# What squares of pair operators can't prove: 8 electrons in 6 orbitals of thioformamide

Thioformamide (CH₃NS, SMILES NC=S). It lies in the xy plane. Bond lengths in Å: N–C 1.34; C–S 1.63; C–H6 1.09. We keep 8 electrons in 6 localized RHF/cc-pVDZ orbitals, and freeze the other 24. Filled in the mean field: 1 = σ(C–H6), 2 = πz(N–C), 3 = πz(C–S), 4 = p(S). Empty: 5 = πz*(N–C–S), 6 = σ*(C–H6). Only the repulsion integrals that round to at least 10 millihartree in size are kept, and the mean field of the others is included in h.

H = Σ h_pq E_pq + ½ Σ (pq|rs) (E_pq E_rs − δ_qr E_ps), where E_pq = a†_p↑ a_q↑ + a†_p↓ a_q↓. It is defined by these rounded integrals, in millihartree, with h_pq = h_qp and (pq|rs) = (qp|rs) = (rs|pq). Any others are zero.
h11 = −3160, h22 = −2591, h33 = −2601, h44 = −2442, h55 = −2570, h66 = −2229, h14 = 61, h16 = −278, h23 = −153, h25 = 140, h35 = 185, h46 = 54
(11|11) = 716, (11|22) = 307, (11|33) = 297, (11|44) = 245, (11|55) = 428, (11|66) = 645, (22|22) = 584, (22|33) = 243, (22|44) = 210, (22|55) = 378, (22|66) = 303, (33|33) = 415, (33|44) = 381, (33|55) = 361, (33|66) = 295, (44|44) = 455, (44|55) = 303, (44|66) = 246, (55|55) = 467, (55|66) = 419, (66|66) = 637
(15|15) = 32, (16|16) = 154, (23|23) = 11, (25|25) = 75, (34|34) = 20, (35|35) = 86, (56|56) = 22
(11|14) = 15, (11|16) = 15, (11|23) = 37, (11|25) = −59, (11|35) = −103, (11|46) = −32, (22|16) = 52, (22|25) = 101, (22|35) = −72, (22|46) = −11, (33|14) = −10, (33|16) = 49, (33|25) = −47, (33|35) = 28, (44|14) = −11, (44|16) = 30, (44|25) = −33, (44|35) = 57, (44|46) = 20, (55|16) = 98, (55|23) = 28, (55|25) = −38, (55|35) = −76, (55|46) = −10, (66|14) = 12, (66|23) = 36, (66|25) = −56, (66|35) = −98, (66|46) = −33
(12|15) = −11, (13|15) = −16, (13|56) = −11, (14|16) = −12, (15|36) = −11, (15|56) = 24, (16|23) = 13, (16|25) = −21, (16|35) = −34, (23|25) = −17, (23|35) = −25, (34|45) = 10, (35|46) = 16, (36|56) = −10

Proved bounds are rounded outwards, and gaps and percentages come from the printed numbers. Means, estimates and other approximate numbers below are rounded one at a time, so a list of them can miss its exact total in the last digit, and one that shows as zero may just be small.

A lower bound L on the lowest energy E of 8 electrons is proved by writing H − L as a sum of squares |A|² = A†A, plus terms that vanish for 8 electrons. Suppose that each A is a linear combination of annihilators and products of two annihilators, or is the adjoint of one. These are the D and Q conditions on the two-electron density matrix. How high can L be? It can't exceed the mean of H under any linear rule for taking means that gives 1 the mean 1, those vanishing terms the mean 0, and each such square a nonnegative mean, even if no state has those means. The aim is to build such a rule by hand, with as low an energy as possible, and then to find a square of another type that rules it out.

## How pairs couple

The mean-field determinant Φ = |222200⟩ has the energy −2·3160 − 2·2591 − 2·2601 − 2·2442 + 716 + 584 + 415 + 455 + 4·307 + 4·297 + 4·245 + 4·243 + 4·210 + 4·381 − 2·11 − 2·20 = −12748. Let P_pp = a_p↓ a_p↑ and P_pq = a_q↓ a_p↑ + a_p↓ a_q↑ remove singlet pairs, and let R_pq = (√2 a_q↑ a_p↑, a_q↓ a_p↑ + a_q↑ a_p↓, √2 a_q↓ a_p↓) remove a triplet pair. Write P12 for P_pq with p = 1 and q = 2, and so on. Each of these operators with p ≠ q is √2 times a normalized one.

H moves a normalized pair from the filled orbitals i, j to the empty orbitals a, b with the amplitude (ia|jb) + (ib|ja) for a singlet and (ia|jb) − (ib|ja) for a triplet, except that each doubly occupied orbital brings a factor 1/√2. Where that factor occurs once, we use 0.7, which keeps the numbers rational and just shrinks that excitation by 1%.

| singlet from | to 55 | to 56 | to 66 |
| --- | --- | --- | --- |
| 11 | 32 | 0 | 154 |
| 12 | 0 | −21 | 0 |
| 13 | 0 | −45 | 0 |
| 14 | 0 | 0 | 0 |
| 22 | 75 | 0 | 0 |
| 23 | 0 | 0 | 0 |
| 24 | 0 | 0 | 0 |
| 33 | 86 | 0 | 0 |
| 34 | 0 | 16 | 0 |
| 44 | 0 | 0 | 0 |

| triplet from | to 56 |
| --- | --- |
| 12 | 21 |
| 13 | 23 |
| 14 | 0 |
| 23 | 0 |
| 24 | 0 |
| 34 | 16 |

## A density matrix that no state has

In a real state, each excitation with the amplitude t has to be paid for with a probability t² of being excited. But pair operators can't tell whether several excitations share the same probability. Choose some filled orbitals and as many empty ones, and let Ω be Φ with all the electrons of the first moved into the second. Match the pairs in the first set one-to-one with those in the second, singlets with singlets and triplets with triplets, and let χ be the sum of those pair excitations of Φ, each with the sign that lowers the energy. Then take means with
ρ = (|Φ⟩⟨Φ| + t |χ⟩⟨Φ| + t |Φ⟩⟨χ| + t² |Ω⟩⟨Ω|)/(1 + t²).
With two or more orbitals in each set, this isn't a positive operator. But if A removes two electrons, with the vectors of coefficients x on the chosen filled pairs and y on the chosen empty ones, then |AΦ| ≥ |x|, |AΩ| ≥ |y| and |⟨Aχ|AΦ⟩| ≤ |x||y|. So the mean of |A|² is at least (|x| − t|y|)²/(1 + t²) ≥ 0. The same holds if A adds two, with x and y exchanged, and operators that add or remove one electron don't see χ at all. With v = −⟨χ|H|Φ⟩, which is the sum of the sizes of the matched amplitudes with each triplet counted three times, and Δ for the energy of Ω above Φ, the mean of H lies (2tv − t²Δ)/(1 + t²) below that in Φ. The best t makes this √(Δ²/4 + v²) − Δ/2. Of the choices that empty just one orbital, the table has only the main ones.

| emptied | filled | v for the best matching | Δ | lowering |
| --- | --- | --- | --- | --- |
| 1 | 6 | 154 | 1763 | 13.4 |
| 2 | 5 | 75 | 1039 | 5.4 |
| 3 | 5 | 86 | 714 | 10.2 |
| 12 | 56 | 154 + 21 + 75 + 3·21 = 313 | 2802 | 34.5 |
| 13 | 56 | 154 + 45 + 86 + 3·23 = 354 | 2469 | 49.8 |
| 14 | 56 | 154 | 2477 | 9.5 |
| 23 | 56 | 86 | 2949 | 2.5 |
| 24 | 56 | 75 | 3055 | 1.8 |
| 34 | 56 | 86 + 16 + 3·16 = 150 | 3406 | 6.6 |

The best choice has Ω = |020222⟩ and
χ = (−P66†P11 + 0.5 P56†P13 − P55†P33 − 0.5 R56†·R13) Φ.
The best t is the unrounded lowering divided by v, so take t = 0.14. The mean of H is then −12748 − 50.7276/1.0196 ≤ −12797.7, and no proof from these squares can give a higher L.

For comparison, diagonalizing gives E ≈ −12782.0, and solving the semidefinite program shows that the best such proof gives L ≈ −12819.5 (both computed, not proved). So the true correlation energy is about 34.0, these squares allow 71.5, and ρ accounts for 42% of the difference.

## Looking for a square that it makes negative

The flaw in ρ is that one rare event, Ω, supports many excitations at once. An operator that undoes one electron's excitation can see that, because it meets every pair excitation that this electron is part of. So try squares of A + Σ c B, where A is E_ia, or the spin vector S_ia = ½ a_i† σ a_a with σ the Pauli matrices, and each B is an excitation E_bj or S_bj. Here i and j are among the orbitals that Ω empties, and a and b among those that it fills. Leaving out the factor 1/(1 + t²), the mean of |E_ia|² is 2t², from Ω, that of |E_bj|² is 2, from Φ, and that of E_ia†E_bj is t m, where m = ⟨χ|E_ai E_bj|Φ⟩. Different B have no cross terms. The best coefficients are therefore c = −t m/2, and leave (2 − Σ m²/2) t². For spin vectors, with m = ⟨χ|S_ai·S_bj|Φ⟩, each 2 becomes 1.5.

| A | m | lowest mean, divided by t² |
| --- | --- | --- |
| E16 | −2 with E61, 4 with E53 | −8.00 |
| E35 | 4 with E61, −2 with E53 | −8.00 |

The lowest mean is exactly zero for the other choices of A, which are E15, E36, S15, S16, S35 and S36.

So ρ fails the G condition. Take the square |E16 + 0.14 E61 − 0.28 E53|². Its values in Φ, between Φ and χ, and in Ω are 0.196, −1.4 and 2, so its mean is
(0.196 − 2.8 t + 2 t²)/(1 + t²) ≈ −0.15.
A square can't have a negative mean in any state, so no state, pure or mixed, has the one- and two-electron density matrices of ρ.

## What such squares add to the proof

A square can raise L only if it is negative under every rule that reaches L, and it stays useful in a tight proof only if it is nearly zero in the true ground state. These can pull apart, so beside each of the most negative ones, up to five in all, try the same operators with the coefficients that make it smallest in the ground state. The last column is the rise in the best L when that one square is allowed too (computed, not proved).

| operator to square | mean with ρ | mean in the ground state | rise in L |
| --- | --- | --- | --- |
| E16 + 0.14 E61 − 0.28 E53 | −0.154 | 0.127 | 1.4 |
| E16 + 0.08 E61 − 0.03 E53 | −0.024 | 0.002 | 6.5 |
| E35 − 0.28 E61 + 0.14 E53 | −0.154 | 0.128 | 0.8 |
| E35 − 0.03 E61 + 0.12 E53 | −0.030 | 0.006 | 1.5 |

## Result

It is proved that squares of pair operators alone can't give a bound above −12797.7 for this Hamiltonian, which is about 16 millihartree below the computed E. With all the squares in the last table they would give about −12811.6, and with every square of a one-electron operator (the full G condition) about −12784.1.

# The same method for 6 electrons in 6 orbitals of cyclopentadienone

Cyclopentadienone (C₅H₄O, SMILES O=C1C=CC=C1, with its heavy atoms numbered from the left). Bond lengths in Å: O–C2 1.20; C5–C6 1.33; C2–C6 1.50. We keep 6 electrons in 6 localized RHF/6-31G orbitals, and freeze the other 36. Filled in the mean field: 1 = σ(O–C2), 2 = σ(C2–C6), 3 = π(C5–C6). Empty: 4 = π*(C5–C6), 5 = σ*(C2–C6), 6 = σ*(O–C2).

H = Σ h_pq E_pq + ½ Σ (pq|rs) (E_pq E_rs − δ_qr E_ps), where E_pq = a†_p↑ a_q↑ + a†_p↓ a_q↓. It is defined by these rounded integrals, in units of 10 millihartree, with h_pq = h_qp and (pq|rs) = (qp|rs) = (rs|pq). Any others are zero.
h11 = −342, h22 = −305, h33 = −204, h44 = −173, h55 = −207, h66 = −183, h12 = −10, h15 = −4, h16 = 9, h25 = −9, h26 = 2, h34 = 27, h56 = 9
(11|11) = 91, (11|22) = 41, (11|33) = 22, (11|44) = 22, (11|55) = 43, (11|66) = 77, (22|22) = 71, (22|33) = 38, (22|44) = 39, (22|55) = 64, (22|66) = 43, (33|33) = 44, (33|44) = 46, (33|55) = 38, (33|66) = 23, (44|44) = 50, (44|55) = 39, (44|66) = 23, (55|55) = 63, (55|66) = 45, (66|66) = 72
(12|12) = 1, (15|15) = 1, (16|16) = 18, (23|23) = 2, (24|24) = 2, (25|25) = 15, (26|26) = 2, (34|34) = 14, (35|35) = 1, (45|45) = 2, (56|56) = 3
(11|15) = −2, (11|16) = 10, (11|25) = 11, (11|26) = −4, (11|34) = −4, (22|12) = 1, (22|15) = 2, (22|16) = −8, (22|25) = 1, (22|26) = 2, (22|34) = −10, (22|56) = −1, (33|15) = 1, (33|16) = −2, (33|25) = −7, (33|26) = 1, (33|34) = −1, (33|56) = −1, (44|15) = 1, (44|16) = −2, (44|25) = −8, (44|26) = 1, (44|34) = 1, (44|56) = −1, (55|12) = 1, (55|15) = 2, (55|16) = −7, (55|25) = 1, (55|26) = 1, (55|34) = −10, (55|56) = −1, (66|15) = −1, (66|16) = 6, (66|25) = 11, (66|26) = −2, (66|34) = −4
(12|15) = 1, (12|16) = −1, (12|25) = 1, (12|26) = −1, (12|56) = −1, (15|16) = −1, (15|26) = −1, (15|34) = −1, (15|56) = −2, (16|25) = −3, (16|26) = −1, (16|56) = −1, (23|24) = −2, (23|35) = −1, (23|45) = 2, (24|35) = 1, (24|45) = −2, (25|26) = −1, (25|34) = 4, (25|56) = 1, (26|56) = 2, (34|56) = 1, (35|45) = −1

A lower bound L on the lowest energy E of 6 electrons is proved by writing H − L as a sum of squares |A|² = A†A, plus terms that vanish for 6 electrons. Suppose that each A is a linear combination of annihilators and products of two annihilators, or is the adjoint of one.

## How pairs couple

The mean-field determinant Φ = |222000⟩ has the energy −2·342 − 2·305 − 2·204 + 91 + 71 + 44 + 4·41 + 4·22 + 4·38 − 2·1 − 2·2 = −1098.

| singlet from | to 44 | to 45 | to 46 | to 55 | to 56 | to 66 |
| --- | --- | --- | --- | --- | --- | --- |
| 11 | 0 | 0 | 0 | 1 | −1.4 | 18 |
| 12 | 0 | 0 | 0 | 0 | −4 | −1.4 |
| 13 | 0 | −1 | 0 | 0 | 0 | 0 |
| 22 | 2 | 0 | 0 | 15 | −1.4 | 2 |
| 23 | 0 | 5 | 0 | 0 | 0 | 0 |
| 33 | 14 | 0 | 0 | 1 | 0 | 0 |

| triplet from | to 45 | to 46 | to 56 |
| --- | --- | --- | --- |
| 12 | 0 | 0 | 2 |
| 13 | 1 | 0 | 0 |
| 23 | −3 | 0 | 0 |

## A density matrix that no state has

Of the choices that empty just one orbital, the table has only the main ones.

| emptied | filled | v for the best matching | Δ | lowering |
| --- | --- | --- | --- | --- |
| 1 | 6 | 18 | 309 | 1.05 |
| 2 | 5 | 15 | 198 | 1.13 |
| 3 | 4 | 14 | 72 | 2.63 |
| 12 | 45 | 15 | 545 | 0.41 |
| 12 | 46 | 18 + 2 = 20 | 484 | 0.83 |
| 12 | 56 | 18 + 4 + 15 + 3·2 = 43 | 505 | 3.64 |
| 13 | 45 | 1 + 1 + 14 + 3·1 = 19 | 442 | 0.82 |
| 13 | 46 | 18 + 14 = 32 | 381 | 2.67 |
| 13 | 56 | 18 + 1 = 19 | 482 | 0.75 |
| 23 | 45 | 15 + 5 + 14 + 3·3 = 43 | 268 | 6.73 |
| 23 | 46 | 2 + 14 = 16 | 367 | 0.70 |
| 23 | 56 | 15 | 476 | 0.47 |
| 123 | 456 | 18 + 4 + 15 + 5 + 14 + 3·2 + 3·3 = 71 | 575 | 8.64 |

The best choice has Ω = |000222⟩ and
χ = (−P66†P11 + 0.5 P56†P12 − P55†P22 − 0.5 P45†P23 − P44†P33 − 0.5 R56†·R12 + 0.5 R45†·R23) Φ.
The best t is the unrounded lowering divided by v, so take t = 0.12. The mean of H is then −1098 − 8.76/1.0144 ≤ −1106.63, and no proof from these squares can give a higher L.

For comparison, diagonalizing gives E ≈ −1103.25, and solving the semidefinite program shows that the best such proof gives L ≈ −1109.34 (both computed, not proved). So the true correlation energy is about 5.25, these squares allow 11.34, and ρ accounts for 56% of the difference.

## Looking for a square that it makes negative

| A | m | lowest mean, divided by t² |
| --- | --- | --- |
| E14 | none | 2.00 |
| E16 | −2 with E61, 4 with E52 | −8.00 |
| E25 | 4 with E61, −2 with E52, −4 with E43 | −16.00 |
| E34 | −4 with E52, −2 with E43 | −8.00 |
| E36 | none | 2.00 |
| S14 | none | 1.50 |
| S36 | none | 1.50 |

The lowest mean is exactly zero for the other choices of A, which are E15, E24, E26, E35, S15, S16, S24, S25, S26, S34 and S35.

So ρ fails the G condition. Take the square |E25 − 0.24 E61 + 0.12 E52 + 0.24 E43|². Its values in Φ, between Φ and χ, and in Ω are 0.2592, −2.16 and 2, so its mean is
(0.2592 − 4.32 t + 2 t²)/(1 + t²) ≈ −0.23.
A square can't have a negative mean in any state, so no state, pure or mixed, has the one- and two-electron density matrices of ρ.

## What such squares add to the proof

The last column is the rise in the best L when that one square is allowed too (computed, not proved).

| operator to square | mean with ρ | mean in the ground state | rise in L |
| --- | --- | --- | --- |
| E16 + 0.12 E61 − 0.24 E52 | −0.114 | 0.108 | 0.06 |
| E16 + 0.06 E61 − 0.02 E52 | −0.011 | 0.000 | 0.91 |
| E25 − 0.24 E61 + 0.12 E52 + 0.24 E43 | −0.227 | 0.187 | 0.35 |
| E25 − 0.01 E61 + 0.07 E52 + 0.03 E43 | −0.031 | 0.000 | 1.17 |
| E34 + 0.24 E52 + 0.12 E43 | −0.114 | 0.094 | 0.64 |
| E34 + 0.03 E52 + 0.18 E43 | −0.020 | 0.001 | 1.30 |

## Result

It is proved that squares of pair operators alone can't give a bound above −1106.63 for this Hamiltonian, which is about 34 millihartree below the computed E. With all the squares in the last table they would give about −1106.79, and with every square of a one-electron operator (the full G condition) about −1103.49.

# The same method for 6 electrons in 6 orbitals of cyclopentadienone with its O–C2 bond stretched to 1.95 Å

Cyclopentadienone (C₅H₄O, SMILES O=C1C=CC=C1, with its heavy atoms numbered from the left), with its O–C2 bond stretched from 1.20 to 1.95 Å. Bond lengths in Å: C5–C6 1.33; C2–C6 1.50. We keep 6 electrons in 6 localized RHF/6-31G orbitals, and freeze the other 36. Filled in the mean field: 1 = σ(O–C2), 2 = σ(C2–C6), 3 = π(C5–C6). Empty: 4 = π*(C5–C6), 5 = σ*(C2–C6), 6 = σ*(O–C2).

H = Σ h_pq E_pq + ½ Σ (pq|rs) (E_pq E_rs − δ_qr E_ps), where E_pq = a†_p↑ a_q↑ + a†_p↓ a_q↓. It is defined by these rounded integrals, in units of 10 millihartree, with h_pq = h_qp and (pq|rs) = (qp|rs) = (rs|pq). Any others are zero.
h11 = −236, h22 = −304, h33 = −208, h44 = −174, h55 = −207, h66 = −154, h12 = −15, h15 = −9, h16 = 34, h25 = −6, h26 = −5, h34 = 27, h56 = 5
(11|11) = 60, (11|22) = 40, (11|33) = 22, (11|44) = 21, (11|55) = 41, (11|66) = 49, (22|22) = 70, (22|33) = 39, (22|44) = 38, (22|55) = 64, (22|66) = 29, (33|33) = 44, (33|44) = 46, (33|55) = 39, (33|66) = 18, (44|44) = 51, (44|55) = 39, (44|66) = 17, (55|55) = 63, (55|66) = 30, (66|66) = 68
(12|12) = 2, (15|15) = 3, (16|16) = 14, (23|23) = 2, (24|24) = 2, (25|25) = 15, (26|26) = 1, (34|34) = 14, (35|35) = 1, (45|45) = 2, (56|56) = 1
(11|12) = 1, (11|15) = −1, (11|16) = −8, (11|25) = 10, (11|26) = −1, (11|34) = −4, (11|56) = 1, (22|12) = 2, (22|15) = 4, (22|16) = −10, (22|26) = 3, (22|34) = −10, (22|56) = −1, (33|15) = 2, (33|16) = −4, (33|25) = −7, (33|26) = 2, (33|34) = −1, (33|56) = −1, (44|15) = 2, (44|16) = −3, (44|25) = −8, (44|26) = 2, (44|34) = 1, (44|56) = −1, (55|12) = 2, (55|15) = 3, (55|16) = −10, (55|26) = 2, (55|34) = −10, (55|56) = −1, (66|12) = −1, (66|15) = −1, (66|16) = 11, (66|25) = 6, (66|26) = −3, (66|34) = −3, (66|56) = 1
(12|15) = 2, (12|16) = −1, (12|25) = 1, (12|26) = −1, (12|56) = −1, (15|26) = −1, (15|34) = −1, (15|56) = −1, (16|25) = −4, (16|26) = −2, (16|34) = 1, (23|24) = −2, (23|35) = −1, (23|45) = 2, (24|35) = 1, (24|45) = −2, (25|26) = −1, (25|34) = 4, (25|56) = 1, (26|56) = 1, (34|56) = 1, (35|45) = −1

A lower bound L on the lowest energy E of 6 electrons is proved by writing H − L as a sum of squares |A|² = A†A, plus terms that vanish for 6 electrons. Suppose that each A is a linear combination of annihilators and products of two annihilators, or is the adjoint of one.

## How pairs couple

The mean-field determinant Φ = |222000⟩ has the energy −2·236 − 2·304 − 2·208 + 60 + 70 + 44 + 4·40 + 4·22 + 4·39 − 2·2 − 2·2 = −926.

| singlet from | to 44 | to 45 | to 46 | to 55 | to 56 | to 66 |
| --- | --- | --- | --- | --- | --- | --- |
| 11 | 0 | 0 | 0 | 3 | 0 | 14 |
| 12 | 0 | 0 | 0 | 0 | −5 | −2.8 |
| 13 | 0 | −1 | 1 | 0 | 0 | 0 |
| 22 | 2 | 0 | 0 | 15 | −1.4 | 1 |
| 23 | 0 | 5 | 0 | 0 | 0 | 0 |
| 33 | 14 | 0 | 0 | 1 | 0 | 0 |

| triplet from | to 45 | to 46 | to 56 |
| --- | --- | --- | --- |
| 12 | 0 | 0 | 3 |
| 13 | 1 | −1 | 0 |
| 23 | −3 | 0 | 0 |

## A density matrix that no state has

Of the choices that empty just one orbital, the table has only the main ones.

| emptied | filled | v for the best matching | Δ | lowering |
| --- | --- | --- | --- | --- |
| 1 | 6 | 14 | 114 | 1.69 |
| 2 | 5 | 15 | 191 | 1.17 |
| 3 | 4 | 14 | 67 | 2.81 |
| 12 | 45 | 15 | 368 | 0.61 |
| 12 | 46 | 14 + 2 = 16 | 313 | 0.82 |
| 12 | 56 | 14 + 5 + 15 + 3·3 = 43 | 307 | 5.91 |
| 13 | 45 | 3 + 1 + 14 + 3·1 = 21 | 266 | 1.65 |
| 13 | 46 | 14 + 1 + 14 + 3·1 = 32 | 181 | 5.49 |
| 13 | 56 | 14 + 1 = 15 | 255 | 0.88 |
| 23 | 45 | 15 + 5 + 14 + 3·3 = 43 | 260 | 6.93 |
| 23 | 46 | 1 + 14 = 15 | 297 | 0.76 |
| 23 | 56 | 15 | 367 | 0.61 |
| 123 | 456 | 14 + 5 + 1 + 15 + 5 + 14 + 3·3 + 3·1 + 3·3 = 75 | 376 | 14.41 |

The best choice has Ω = |000222⟩ and
χ = (−P66†P11 + 0.5 P56†P12 − 0.5 P46†P13 − P55†P22 − 0.5 P45†P23 − P44†P33 − 0.5 R56†·R12 + 0.5 R46†·R13 + 0.5 R45†·R23) Φ.
The best t is the unrounded lowering divided by v, so take t = 0.19. The mean of H is then −926 − 14.9264/1.0361 ≤ −940.40, and no proof from these squares can give a higher L.

For comparison, diagonalizing gives E ≈ −933.04, and solving the semidefinite program shows that the best such proof gives L ≈ −945.96 (both computed, not proved). So the true correlation energy is about 7.04, these squares allow 19.96, and ρ accounts for 57% of the difference.

## Looking for a square that it makes negative

| A | m | lowest mean, divided by t² |
| --- | --- | --- |
| E16 | −2 with E61, 4 with E52, −4 with E43 | −16.00 |
| E25 | 4 with E61, −2 with E52, −4 with E43 | −16.00 |
| E34 | −4 with E61, −4 with E52, −2 with E43 | −16.00 |

The lowest mean is exactly zero for the other choices of A, which are E14, E15, E24, E26, E35, E36, S14, S15, S16, S24, S25, S26, S34, S35 and S36.

So ρ fails the G condition. Take the square |E16 + 0.19 E61 − 0.38 E52 + 0.38 E43|². Its values in Φ, between Φ and χ, and in Ω are 0.6498, −3.42 and 2, so its mean is
(0.6498 − 6.84 t + 2 t²)/(1 + t²) ≈ −0.56.
A square can't have a negative mean in any state, so no state, pure or mixed, has the one- and two-electron density matrices of ρ.

## What such squares add to the proof

The last column is the rise in the best L when that one square is allowed too (computed, not proved).

| operator to square | mean with ρ | mean in the ground state | rise in L |
| --- | --- | --- | --- |
| E16 + 0.19 E61 − 0.38 E52 + 0.38 E43 | −0.557 | 0.509 | 0.71 |
| E16 + 0.14 E61 − 0.04 E52 + 0.02 E43 | −0.079 | 0.021 | 0.00 |
| E25 − 0.38 E61 + 0.19 E52 + 0.38 E43 | −0.557 | 0.486 | 0.00 |
| E25 − 0.04 E61 + 0.08 E52 + 0.04 E43 | −0.088 | 0.002 | 0.00 |
| E34 + 0.38 E61 + 0.38 E52 + 0.19 E43 | −0.557 | 0.494 | 0.70 |
| E34 + 0.02 E61 + 0.03 E52 + 0.2 E43 | −0.071 | 0.001 | 0.00 |

## Result

It is proved that squares of pair operators alone can't give a bound above −940.40 for this Hamiltonian, which is about 74 millihartree below the computed E. With all the squares in the last table they would give about −945.20, and with every square of a one-electron operator (the full G condition) about −933.42.

# The same method for 6 electrons in 6 orbitals of cyclopentadienone with its O–C2 bond stretched to 2.80 Å

Cyclopentadienone (C₅H₄O, SMILES O=C1C=CC=C1, with its heavy atoms numbered from the left), with its O–C2 bond stretched from 1.20 to 2.80 Å. It lies in the yz plane. Bond lengths in Å: C5–C6 1.33; C2–C6 1.50. We keep 6 electrons in 6 localized RHF/6-31G orbitals, and freeze the other 36. Filled in the mean field: 1 = sp(C2), 2 = σ(C2–C6), 3 = πx(C5–C6). Empty: 4 = πx*(C5–C6), 5 = σ*(C2–C6), 6 = pz(O).

H = Σ h_pq E_pq + ½ Σ (pq|rs) (E_pq E_rs − δ_qr E_ps), where E_pq = a†_p↑ a_q↑ + a†_p↓ a_q↓. It is defined by these rounded integrals, in units of 10 millihartree, with h_pq = h_qp and (pq|rs) = (qp|rs) = (rs|pq). Any others are zero.
h11 = −234, h22 = −305, h33 = −208, h44 = −175, h55 = −208, h66 = −102, h12 = −12, h15 = −10, h16 = −22, h25 = −7, h26 = 4, h34 = 28, h56 = −2
(11|11) = 63, (11|22) = 42, (11|33) = 23, (11|44) = 22, (11|55) = 44, (11|66) = 27, (22|22) = 70, (22|33) = 39, (22|44) = 39, (22|55) = 64, (22|66) = 18, (33|33) = 44, (33|44) = 46, (33|55) = 38, (33|66) = 13, (44|44) = 51, (44|55) = 39, (44|66) = 13, (55|55) = 63, (55|66) = 18, (66|66) = 77
(12|12) = 2, (15|15) = 3, (16|16) = 3, (23|23) = 2, (24|24) = 2, (25|25) = 15, (34|34) = 14, (35|35) = 1, (45|45) = 2
(11|12) = 2, (11|15) = −1, (11|16) = 8, (11|25) = 11, (11|34) = −4, (22|12) = 1, (22|15) = 4, (22|16) = 5, (22|26) = −1, (22|34) = −11, (33|12) = −1, (33|15) = 2, (33|16) = 2, (33|25) = −7, (33|26) = −1, (33|34) = −1, (44|12) = −1, (44|15) = 2, (44|16) = 2, (44|25) = −8, (44|26) = −1, (44|34) = 1, (55|15) = 3, (55|16) = 6, (55|26) = −1, (55|34) = −10, (66|15) = −1, (66|16) = −8, (66|25) = 2, (66|26) = 2, (66|34) = −2
(12|15) = 2, (12|25) = 2, (15|25) = −1, (15|34) = −1, (15|56) = 1, (16|25) = 2, (23|24) = −2, (23|35) = −1, (23|45) = 2, (24|35) = 1, (24|45) = −2, (25|34) = 4, (25|56) = −1, (35|45) = −1

A lower bound L on the lowest energy E of 6 electrons is proved by writing H − L as a sum of squares |A|² = A†A, plus terms that vanish for 6 electrons. Suppose that each A is a linear combination of annihilators and products of two annihilators, or is the adjoint of one.

## How pairs couple

The mean-field determinant Φ = |222000⟩ has the energy −2·234 − 2·305 − 2·208 + 63 + 70 + 44 + 4·42 + 4·23 + 4·39 − 2·2 − 2·2 = −909.

| singlet from | to 44 | to 45 | to 46 | to 55 | to 56 | to 66 |
| --- | --- | --- | --- | --- | --- | --- |
| 11 | 0 | 0 | 0 | 3 | 0 | 3 |
| 12 | 0 | 0 | 0 | −1.4 | 2 | 0 |
| 13 | 0 | −1 | 0 | 0 | 0 | 0 |
| 22 | 2 | 0 | 0 | 15 | 0 | 0 |
| 23 | 0 | 5 | 0 | 0 | 0 | 0 |
| 33 | 14 | 0 | 0 | 1 | 0 | 0 |

| triplet from | to 45 | to 46 | to 56 |
| --- | --- | --- | --- |
| 12 | 0 | 0 | −2 |
| 13 | 1 | 0 | 0 |
| 23 | −3 | 0 | 0 |

## A density matrix that no state has

Of the choices that empty just one orbital, the table has only the main ones.

| emptied | filled | v for the best matching | Δ | lowering |
| --- | --- | --- | --- | --- |
| 2 | 5 | 15 | 191 | 1.17 |
| 3 | 4 | 14 | 69 | 2.73 |
| 12 | 45 | 15 | 343 | 0.65 |
| 12 | 46 | 3 + 2 = 5 | 371 | 0.07 |
| 12 | 56 | 3 + 2 + 15 + 3·2 = 26 | 331 | 2.03 |
| 13 | 45 | 3 + 1 + 14 + 3·1 = 21 | 247 | 1.77 |
| 13 | 46 | 3 + 14 = 17 | 219 | 1.31 |
| 13 | 56 | 3 + 1 = 4 | 259 | 0.06 |
| 23 | 45 | 15 + 5 + 14 + 3·3 = 43 | 262 | 6.88 |
| 23 | 46 | 14 | 320 | 0.61 |
| 23 | 56 | 15 | 368 | 0.61 |
| 123 | 456 | 3 + 2 + 15 + 5 + 14 + 3·2 + 3·3 = 54 | 406 | 7.06 |

The best choice has Ω = |000222⟩ and
χ = (−P66†P11 − 0.5 P56†P12 − P55†P22 − 0.5 P45†P23 − P44†P33 + 0.5 R56†·R12 + 0.5 R45†·R23) Φ.
The best t is the unrounded lowering divided by v, so take t = 0.13. The mean of H is then −909 − 7.1786/1.0169 ≤ −916.05, and no proof from these squares can give a higher L.

For comparison, diagonalizing gives E ≈ −913.58, and solving the semidefinite program shows that the best such proof gives L ≈ −920.25 (both computed, not proved). So the true correlation energy is about 4.58, these squares allow 11.25, and ρ accounts for 37% of the difference.

## Looking for a square that it makes negative

| A | m | lowest mean, divided by t² |
| --- | --- | --- |
| E14 | none | 2.00 |
| E16 | −2 with E61, −4 with E52 | −8.00 |
| E25 | −4 with E61, −2 with E52, −4 with E43 | −16.00 |
| E34 | −4 with E52, −2 with E43 | −8.00 |
| E36 | none | 2.00 |
| S14 | none | 1.50 |
| S36 | none | 1.50 |

The lowest mean is exactly zero for the other choices of A, which are E15, E24, E26, E35, S15, S16, S24, S25, S26, S34 and S35.

So ρ fails the G condition. Take the square |E25 + 0.26 E61 + 0.13 E52 + 0.26 E43|². Its values in Φ, between Φ and χ, and in Ω are 0.3042, −2.34 and 2, so its mean is
(0.3042 − 4.68 t + 2 t²)/(1 + t²) ≈ −0.27.
A square can't have a negative mean in any state, so no state, pure or mixed, has the one- and two-electron density matrices of ρ.

## What such squares add to the proof

The last column is the rise in the best L when that one square is allowed too (computed, not proved).

| operator to square | mean with ρ | mean in the ground state | rise in L |
| --- | --- | --- | --- |
| E16 + 0.13 E61 + 0.26 E52 | −0.133 | 0.132 | 0.00 |
| E16 + 0.02 E61 + 0.03 E52 | −0.005 | 0.001 | 0.00 |
| E25 + 0.26 E61 + 0.13 E52 + 0.26 E43 | −0.266 | 0.213 | 0.12 |
| E25 + 0.03 E61 + 0.08 E52 + 0.03 E43 | −0.053 | 0.001 | 0.00 |
| E34 + 0.26 E52 + 0.13 E43 | −0.133 | 0.113 | 0.00 |
| E34 + 0.03 E52 + 0.19 E43 | −0.022 | 0.003 | 0.00 |

## Result

It is proved that squares of pair operators alone can't give a bound above −916.05 for this Hamiltonian, which is about 25 millihartree below the computed E. With all the squares in the last table they would give about −920.13, and with every square of a one-electron operator (the full G condition) about −913.81.